Delsarte–Yudin and Cohn–Woo three-point bounds for 30 particles on the sphere S¹¹ with the Riesz repulsion 1/r⁸

N = 30 classical particles lie on the unit sphere in ℝ¹², and r is the chord between two. The energy E sums 1/r⁸ over all 435 pairs, and E₀ is its minimum.

Bounds are rounded outwards (lower ones down, upper ones up) after allowing for numerical error, which can move even a round value. The percentages that pairs and triples leave or close come from the printed bounds, and shares of the slack are rounded so that they add up.

With t = x·y = 1 − r²/2, a pair has f(t) = 1/(2 − 2t)⁴. The zonal polynomials of S¹¹ are P₁ = t, P₂ = (12t² − 1)/11, P₃ = (14t³ − 3t)/11, P₄ = (224t⁴ − 84t² + 3)/143, … By the addition theorem, each structure factor S_k = 1 + (1/15) Σ_pairs P_k(t) is a sum of squares. For h = Σ c_k P_k,
E = 450 c₀ − 15 h(1) + Σ_pairs (f − h) + 15 Σ_(k≥1) c_k S_k,
so E₀ ≥ 450 c₀ − 15 h(1) if h ≤ f and c₁, c₂, … ≥ 0.

Where should h touch f? The uniform moments are ⟨t^j⟩ = 0, 1/12, 0, 1/56, … If S₁ to S_m vanished, a particle's 29 partners would have Σ t^j = 30⟨t^j⟩ − 1 = −1, 3/2, −1, −13/28, … up to j = m. Rule m, the Gauss or Radau quadrature for these sums, puts w partners at each root t of a polynomial. As f's derivatives are nonnegative, its Hermite interpolant there is an h ≤ f. Each has c_k ≥ 0, and proves E₀ ≥ 15 Σ w f. The last column is the rule's own 1 + Σ w P_(m+1)(t), which no real configuration can make negative. All entries are calculated from the unrounded t and w.
m | polynomial | t (w) | f(t) | lower bound | S_(m+1)
1 | 29t + 1 | −1/29 (29) | 0.05457 | 23.73 | −1.6
2 | (t + 1)(56t − 1) | −1 (1.49), 0.018 (27.51) | 0.003906, 0.06717 | 27.80 | −0.63
3 | 34t² + 22t − 1 | −0.690 (3.05), 0.043 (25.95) | 0.007667, 0.07440 | 29.30 | 1.8
At m = 4, the rule has a root outside (−1, 1). Rule 3 has S₅ = 1.1, S₆ = 0.79, S₇ = 1.0, S₈ = 1.0, S₉ = 1.0, and nothing negative up to k = 16, so by duality those degrees add nothing.

For an explicit h of degree 3, round the nodes to −0.7, −0.7, 0, 0 (doubled where h is tangent). Calculated unrounded and shown to 4 decimals, f's divided differences are
order 0: 0.0075, 0.0075, 0.0625, 0.0625
order 1: 0.0176, 0.0786, 0.25
order 2: 0.0871, 0.2449
order 3: 0.2253
h = 0.0075 + 0.0176(t + 0.7) + 0.0871(t + 0.7)² + 0.2253(t + 0.7)²t
= 0.0625 + 0.25t + 0.4026t² + 0.2253t³
= 0.0961 + 0.2983 P₁ + 0.3691 P₂ + 0.1771 P₃.
Here f − h = (t + 0.7)²t² f⁽⁴⁾(ξ)/24 ≥ 0, h(1) = 0.94 and E₀ ≥ 29.1.

Could real particles follow rule 3? Call its shells A, B. The polynomials ℓ_a = Σ ℓ_ak P_k that are 1 on shell a and 0 on the others are 0.0582 − 1.3655 P₁, 0.9418 + 1.3655 P₁. Sums of their products would be uniform averages, so a pair in shell c, at t, would carry 30 Σ ℓ_ak ℓ_bk P_k(t)/n_k − ℓ_a(1)δ_bc − ℓ_b(1)δ_ac triangles with the other sides a and b, where n_k = 1, 12 counts harmonics. The table uses the unrounded t and ℓ.
ab on c | Gram determinant | count
AA on A | −1.083 | −0.499
AB on A | 0.087 | 2.553
BB on A | 0.518 | 23.393
AA on B | 0.087 | 0.3
AB on B | 0.518 | 2.754
BB on B | 0.995 | 22.192
The count is negative for AA on A. About one particle, each of its B partners would see others at azimuthal cosines −0.693 (×2.754), 0.041 (×22.192), so (from the unrounded values) their structure factors on S¹⁰ would start 0, 0, 0.11, 1.77, 1.08, 0.76.

For three distinct particles x, y, z let u = x·y, v = x·z, p = y·z − uv and q = (1 − u²)(1 − v²). The zonal polynomials of the azimuths about x become Q₀ = 1, Q₁ = p, Q₂ = (11p² − q)/10, Q₃ = (13p³ − 3pq)/10, Q₄ = (65p⁴ − 26p²q + q²)/40, Q₅ = (17p⁵ − 10p³q + pq²)/8, … Averaged over triples, M_k[i, j] = 28⟨u^i v^j Q_k⟩ + ⟨u^(i+j) (1 − u²)^k⟩ is positive semidefinite, by the same addition theorem, and the Gram determinant requires q ≥ p². A semidefinite program adds this up to total degree D, and interval arithmetic verifies its bound.
D | moments | nearest shells t (w) with w > 0.06, uncertified | lower bound | seconds
6 | 22 | −1 (0.3), −0.63 (2.8), 0.02 (19.7), 0.11 (6.2) | 29.63 | 0.3
8 | 40 | −0.75 (1.9), −0.33 (2.9), 0.05 (23.7), 0.3 (0.4) | 30.506 | 0.7
10 | 66 | …, −0.73 (1.4), −0.54 (1.2), −0.12 (6.5), 0.08 (19.4), 0.29 (0.3) | 30.645 | 0.9
12 | 101 | …, −0.93 (0.3), −0.61 (2.7), −0.25 (0.6), −0.004 (17), 0.14 (8.4) | 30.7212 | 4.9
14 | 146 | …, −0.66 (1), −0.59 (2.1), −0.09 (0.7), 0.002 (17.5), 0.15 (7.5) | 30.7314 | 16
16 | 203 | −1 (0.2), −0.61 (3.1), 0 (18.5), 0.15 (7.2) | no gain | 41

The best of 1000 numerical descents has, numerically, the same distances around every particle. Its pairs lie at t = −2/3 (×45), 0 (×300), 1/6 (×90), where f = 0.008100, 0.06250, 0.1296. Its verified energy gives 30.7314 ≤ E₀ ≤ 30.7786. Pairs alone leave 4.8% of the upper bound. Triples close 22.3% of that at D = 6, 81.6% at D = 8, 91.0% at D = 10, 96.1% at D = 12, 96.8% at D = 14 and 96.8% at D = 16, leaving 0.15%.

At D = 8 the gain over pairs (uncertified) falls to 34% without M₀, 23% without M₁ and 78% without M₂. It stays above 95% without any one of q ≥ p², M₃ and M₄. At D = 14, S₁ to S₅ are 0, 0.0055, 0.17, 1.7, 0.95 in the relaxed optimum (where 0 means under 10⁻⁴) and 0, 0, 0.18, 1.7, 1.1 in the trial. On the trial, the certificate's slack comes from M₂ (92%), penalized triangles (7%) and smaller terms (1%). No pair's slack can exceed the gap, so interval bounds on it show that a ground state has every r in [0.78, 0.9] or [0.99, 2].